Certifying the spin gap of a C₁₂H₁₀ dication with one pentagon and one heptagon in the Hubbard model

The neutral parent is C₁₂H₁₀, with the SMILES C=C1C=CC2=CC(=C)C=C2C=C1. Its 12 carbons, numbered in that order, have one π orbital each, and the 13 bonds are 1–2–…–8, 9–10–11–12, 2–12, 5–10 and 7–9. The Hamiltonian is H = −t Σ hᵢⱼ + U Σ nᵢ↑nᵢ↓, where hᵢⱼ = Σσ (c†ᵢσ cⱼσ + h.c.) hops along a bond. Here t = 1 and U = 6, so energies are in units of t.

For 10 π electrons in this finite lattice model, E(S) is the lowest energy with total spin S. Which spin lies lowest, and by how much?

Bounds are rounded outwards (lower ones down, upper ones up). Gaps and ratios come from the rounded numbers.

The Hückel levels are −2.366, −1.882, −1.356, −1.270, −0.477, −0.327, 0.181, 0.738, 0.804, 1.837, 2.022 and 2.095, so 10 free electrons close a shell below a gap of 0.150. Atom by atom, the frontier orbitals are (0, 0, 0.34, 0.16, −0.26, −0.54, 0, 0, 0.54, 0.26, −0.16, −0.34) at −0.477 and (0.61, 0.20, −0.27, −0.29, 0.18, 0.17, −0.12, −0.38, 0.17, 0.18, −0.29, −0.27) at −0.327. The table has the first four of the six possible spins.

S | multiplets | free electrons | E(S) ≤ (Lanczos vector)
0 | 169,884 | −14.70 | −7.9017
1 | 283,140 | −14.55 | −7.9458
2 | 141,570 | −13.10 | −7.5117
3 | 30,030 | −11.01 | −6.6636

The trial states suggest Δ = E(0) − E(1) ≈ 0.0441, but a positive lower bound on Δ needs a lower bound on E(0) above −7.9458. We minimize ⟨H⟩ over moments for which ⟨A†B⟩ is a positive semidefinite matrix, and verify the dual solution in interval arithmetic. The sector enters as ⟨A†Z⟩ = 0 for Z = Σnᵢ − 10 and the total Sᶻ − S and S⁺, which annihilate a multiplet's top state. Moments are averaged over the symmetry (3↔12, 4↔11, 5↔10, 6↔9). Rung 0 draws A and B from 1, cᵢσ, nᵢ, nᵢ↑nᵢ↓, cᵢ↑cᵢ↓ and the spins Sᵢ, and each later rung adds a family, all together with adjoints, spin-rotated images and i ↔ j.

rung | added | moments | seconds | E(0) ≥ | E(1) ≥ | Δ ≥ | Δ ≤
0 | – | 278 and 506 | 0.6 | −14.6976 | −14.5504 | −6.7518 | 6.6487
1 | nᵢ↓cᵢ↑ on the 12 atoms | 388 and 726 | 1.1 | −9.9159 | −9.7486 | −1.9701 | 1.8469
2 | Sᶻᵢcⱼ↑ + S⁻ᵢcⱼ↓ on the 13 bonds | 811 and 1598 | 4.7 | −8.8340 | −8.7297 | −0.8882 | 0.8280
3 | c†ᵢσ cⱼσ′ and cᵢσ cⱼσ′ on the 13 bonds | 1281 and 2836 | 22 | −8.8242 | −8.7091 | −0.8784 | 0.8074
4 | Sᵢ×Sⱼ on the 13 bonds | 1381 and 3257 | 28 | −8.8173 | −8.7023 | −0.8715 | 0.8006
5 | three-site density matrices, ρ ⪰ 0 on the 18 connected triples | 1823 and 4291 | 62 | −8.6434 | −8.5376 | −0.6976 | 0.6359

No rung proves Δ > 0: the last leaves 0.7417 between the bounds on E(0), which is 17 times the expected gap. The differences of each rung's two lower bounds, −0.1673, −0.1043, −0.1151, −0.1150 and −0.1058 from rung 1 on, are only estimates, and rungs 1, 2, 3, 4 and 5 have the sign opposite to the trial states'.

Fixing Sᶻ = 0 alone could never prove this order, since the triplet has such a component too. At rung 2 the bound with no condition on the spin is −8.8340, against −8.8340 for S = 0.

Some uncertified moments at rung 5, beside the symmetry-averaged trial states', are:

moment | S = 0, optimum | S = 0, trial | S = 1, optimum | S = 1, trial
⟨Sᶻ₁⟩ | 0.000 | 0.000 | 0.286 | 0.338
⟨Sᶻ₂⟩ | 0.000 | 0.000 | −0.013 | −0.064
⟨Sᶻ₃⟩ | 0.000 | 0.000 | 0.070 | 0.088
⟨Sᶻ₄⟩ | 0.000 | 0.000 | 0.046 | 0.014
⟨Sᶻ₅⟩ | 0.000 | 0.000 | 0.029 | 0.005
⟨Sᶻ₆⟩ | 0.000 | 0.000 | 0.137 | 0.247
⟨Sᶻ₇⟩ | 0.000 | 0.000 | −0.016 | −0.037
⟨Sᶻ₈⟩ | 0.000 | 0.000 | 0.181 | 0.058
⟨h₁₂⟩ | 0.866 | 0.704 | 0.805 | 0.796
⟨h₂₃⟩ | 0.877 | 0.847 | 0.881 | 0.813
⟨h₃₄⟩ | 0.968 | 1.000 | 0.959 | 0.996
⟨h₄₅⟩ | 0.911 | 0.801 | 0.895 | 0.849
⟨h₅₆⟩ | 0.862 | 0.795 | 0.845 | 0.805
⟨h₅,₁₀⟩ | 0.751 | 0.789 | 0.748 | 0.758
⟨h₆₇⟩ | 0.790 | 0.716 | 0.794 | 0.688
⟨h₇₈⟩ | 0.931 | 0.976 | 0.888 | 1.015
electrons per orbital at −1.270 | 1.601 | 1.561 | 1.547 | 1.579
electrons per orbital at −0.477 | 0.969 | 0.958 | 0.950 | 0.965
electrons per orbital at −0.327 | 0.975 | 0.903 | 0.949 | 0.911
electrons per orbital at 0.181 | 0.437 | 0.396 | 0.533 | 0.358

For other values of U the first rungs give these lower bounds on Δ.

U | E(1) ≤ | E(0) ≤ | difference | rung 1 | rung 2
1 | −12.729 | −12.681 | 0.048 | −0.380 | −0.185
2 | −11.259 | −11.192 | 0.067 | −0.760 | −0.359
4 | −9.197 | −9.139 | 0.058 | −1.484 | −0.682
8 | −7.158 | −7.125 | 0.033 | −2.271 | −1.007
16 | −5.787 | −5.777 | 0.010 | −2.748 | −1.182